A three-state model of the dipole moment μ_z of thioketene, bounded by hand

Thioketene, H₂CCS, is planar (yz), with C–C′–S in that order along the twofold axis z. It has C–H = 1.09 Å, C–C′ = 1.31 Å, C′–S = 1.56 Å and ∠HCC′ = 121°. Take the Coulomb Hamiltonian Ĥ of 8 electrons (22 more are frozen) in 8 orbitals: 9a₁² 2b₁² 3b₂² 3b₁² of Hartree–Fock (RHF) in cc-pVDZ, and the lowest 4 of the 6 virtual combinations closest to the STO-3G space. A is the dipole moment μ_z, Σqz over all charges q, about the centre of nuclear charge (in D).

Keep only the RHF determinant Φ and the normalized parts 3b₂² → 4b₂² of ĤΦ and 3b₂ → 4b₂ of AΦ. In that order, rounding defines a finite model. With rows separated by semicolons, the energy above Φ's, in 0.01 Eh, is
H = [0, 10, 0; 10, 66, 11; 0, 11, 38],
and A = −1.539 + 0.1B, with
B = [0, 0, 55; 0, 49, 55; 55, 55, 24].
Enclose ⟨B⟩ in the lowest eigenvector ψ of H, whose eigenvalue is E₀. Bounds are rounded outwards.

The bounds on s² and 2sΔ, and the second proof's energy U, are rounded up before they are used. Widths and the percentage come from the printed numbers.

Without its first row and column, H has Gershgorin discs that start at 66 − 11 = 55 and 38 − 11 = 27. By interlacing, its second eigenvalue is at least β = 27. The discs of B give −86 ≤ B ≤ 134. A trial vector with mean energy U and variance σ² is within an angle of ψ whose sine s obeys s² ≤ σ²/(σ² + (β − U)²). If B has mean b and variance Δ² in it, splitting ψ along and across it gives b − 2sΔ − s²(b + 86) ≤ ⟨B⟩ ≤ b + 2sΔ + s²(134 − b).

Φ itself has U = b = 0, σ² = 10² = 100 and Δ² = 55² = 3025. So s² ≤ 100/(100 + 27²) ≈ 0.121, 2sΔ ≤ 38.3, and ⟨B⟩ lies in [−49, 55].

First-order perturbation theory gives (1, −10/66, 0/38), and 20 times that rounds to v = (20, −3, 0). Then v·v = 409, Hv = (−30, 2, −33) and Bv = (0, −147, 935), so U = −606/409 ≈ −1.48166, σ² = 1993/409 − U² ≈ 2.6775, b = 441/409 ≈ 1.078 and Δ² = 895834/409 − b² ≈ 2189. So s² ≤ 2.6775/(2.6775 + 28.482²) ≈ 0.00329, 2sΔ ≤ 5.37, and ⟨B⟩ lies in [−5, 7].

Correcting each entry but the first by its residual over H_ii − U gives (20, −3 + 2.4/67.5, 33/39.5), and 5 times that rounds to v = (100, −15, 4). Then v·v = 10241, Hv = (−150, 54, −13) and Bv = (220, −515, 4771), so U = −15862/10241 ≈ −1.5488722, σ² = 25585/10241 − U² ≈ 0.099286, b = 48809/10241 ≈ 4.766 and Δ² = 23076066/10241 − b² ≈ 2231. So s² ≤ 0.099286/(0.099286 + 28.549²) ≈ 0.000122, 2sΔ ≤ 1.05, and ⟨B⟩ lies in [3.7, 5.9].

Correcting each entry but the first by its residual over H_ii − U gives (100, −15 − 30.8/67.5, 4 + 6.8/39.5), and 5 times that rounds to v = (500, −77, 21). Then v·v = 256370, Hv = (−770, 149, −49) and Bv = (1155, −2618, 23769), so U = −397502/256370 ≈ −1.55050123, σ² = 617502/256370 − U² ≈ 0.0045819, b = 1278235/256370 ≈ 4.986 and Δ² = 573153310/256370 − b² ≈ 2211. So s² ≤ 0.0045819/(0.0045819 + 28.551²) ≈ 5.63×10⁻⁶, 2sΔ ≤ 0.224, and ⟨B⟩ lies in [4.76, 5.22].

A second proof needs no gap. If H + λB − L is positive, its mean in ψ gives λ⟨B⟩ ≥ L − E₀ ≥ L − U, with U = −1.5505 from the last v. Each L is just under the lowest eigenvalue of H + λB, found numerically, at the best of 12 round λ of each sign. For λ = 0.001 and L = −1.54557 that matrix is [1.54557, 10, 0.055; 10, 67.59457, 11.055; 0.055, 11.055, 39.56957]. Eliminating from the last row up, exactly but shown rounded, leaves [1.545494, 9.984634; 9.984634, 64.506009], and finally 1.545494 − 9.984634²/64.506009 ≈ 1×10⁻⁵. All pivots are positive, so ⟨B⟩ ≥ (−1.54557 + 1.5505)/0.001 = 4.93.

For λ = −0.001 and L = −1.55577 that matrix is [1.55577, 10, −0.055; 10, 67.50677, 10.945; −0.055, 10.945, 39.53177]. Eliminating from the last row up, exactly but shown rounded, leaves [1.555693, 10.015228; 10.015228, 64.476472], and finally 1.555693 − 10.015228²/64.476472 ≈ 1×10⁻⁵. All pivots are positive, so ⟨B⟩ ≤ (−1.55577 + 1.5505)/(−0.001) = 5.27.

The second proof's interval is 1.4 times narrower than the first proof's best. Together they put ⟨B⟩ in [4.93, 5.22], and this model's ⟨A⟩ in [−1.046, −1.017] D. Diagonalization (uncertified) gives E₀ = −1.55060, a second eigenvalue of 34.5 against β = 27, and ⟨B⟩ = 5.099, of whose size the width is 5.7%. With all ¹A₁ states of these orbitals, ⟨A⟩ would be −1.04; the bounds cover neither the truncation nor the rounding.